Certified bond orders and spin correlations of a complete bipartite graph of 2 and 4 sites in the attractive Hubbard model

The six sites have one orbital each, and the eight bonds are 2–3, 1–3, 1–4, 1–5, 1–6, 2–4, 2–5 and 2–6. The Hamiltonian is H = −t Σ hᵢⱼ + U Σ nᵢ↑nᵢ↓, where hᵢⱼ = Σσ (c†ᵢσ cⱼσ + h.c.) hops along a bond. Here t = 1 and U = −2, so energies are in units of t.

Consider the lowest state of this finite lattice model with six electrons and total spin S = Sᶻ = 0, or the equal mixture if there are several. We bound its expectation values of five local operators X, such as h₁₃, n₁↑n₁↓ and S₁·S₃. A bond's order is ⟨hᵢⱼ⟩/2.

Bounds are rounded outwards (lower ones down, upper ones up, after a tiny safety margin that can shift even round values). Ratios and percentages come from the printed numbers.

The one-electron levels are ±2.828 and 0 (four times), so six free electrons leave an open shell, with four in the four orbitals at 0. A Lanczos vector of spin 0 over 400 determinants shows that the lowest singlet has ⟨H⟩ ≤ −10.2781, against −9.8983 for the best determinant found, a correlation energy of 0.3798. So that singlet's ⟨X⟩ lies between the least and greatest values over all moments that obey its ceiling on ⟨H⟩, make ⟨A†B⟩ a positive semidefinite matrix, and have ⟨A†Z⟩ = 0 for Z = Σnᵢ − 6 and the total Sᶻ and S⁺. They are also invariant under spin rotations, particle–hole conjugation and the 48 permutations of the sites that preserve H. A and B run over 1, cᵢσ, nᵢ, nᵢ↑nᵢ↓, cᵢ↑cᵢ↓ and the spins Sᵢ and the families below, together with adjoints, spin-rotated images and i ↔ j.

level | added | moments | ⟨H⟩ ≥ | room under the ceiling | room/correlation energy | seconds for all X
1 | nᵢ↓cᵢ↑ on the 6 sites | 18 | −10.7446 | 0.4665 | 123% | 0.3
2 | c†ⱼ↓cᵢ↑cᵢ↓ on the 8 bonds; nᵢcⱼ↑ on the 8 bonds; c†ᵢσ cⱼσ′ and cᵢσ cⱼσ′ on the 8 bonds | 41 | −10.3283 | 0.0502 | 13% | 0.6
3 | c†ₖ↓cᵢ↑cᵢ↓ on the 7 pairs i, k two bonds apart; nᵢcₖ↑ on the 7 pairs i, k two bonds apart; Sᶻᵢcⱼ↑ + S⁻ᵢcⱼ↓ on the 8 bonds; the spin-½ parts of c†cc, one factor per site, on the 16 connected triples | 70 | −10.2783 | 0.0002 | 0.053% | 1.7
4 | stationarity conditions, ⟨[H, A†B]⟩ = 0, true of any eigenstate, for A and B of the form cᵢ↑ or nᵢ↓cᵢ↑ | 70 | −10.2783 | 0.0002 | 0.053% | 1.6

Each end of each interval on ⟨X⟩ has its own verified certificate.

X | level 1 | level 2 | level 3 | level 4 | symmetry-averaged trial state
h₁₃ | [0.591, 0.708] | [0.650, 0.700] | [0.6776, 0.6808] | [0.6788, 0.6795] | 0.6792
n₁↑n₁↓ | [0.274, 0.444] | [0.346, 0.395] | [0.3650, 0.3681] | [0.3660, 0.3671] | 0.3666
n₃↑n₃↓ | [0.387, 0.472] | [0.409, 0.439] | [0.4214, 0.4232] | [0.4222, 0.4224] | 0.4223
S₁·S₃ | [−0.169, 0.001] | [−0.066, −0.030] | [−0.0410, −0.0401] | [−0.0408, −0.0404] | −0.0406
S₃·S₄ | [−0.057, 0.085] | [−0.018, 0.006] | [−0.0122, −0.0114] | [−0.0120, −0.0116] | −0.0118

A worse trial state raises the ceiling. At level 3 the interval for h₁₃ then grows like this:

ceiling raised by | room | interval | width/√room
0 | 0.0002 | [0.6776, 0.6808] | 0.23
0.0002 | 0.0004 | [0.6769, 0.6814] | 0.22
0.0006 | 0.0008 | [0.6759, 0.6823] | 0.23
0.003 | 0.0032 | [0.6724, 0.6852] | 0.23

From the first row to the third, the width goes as the room to the power 0.50, near the ½ expected if the least energy at fixed ⟨X⟩ is quadratic in ⟨X⟩.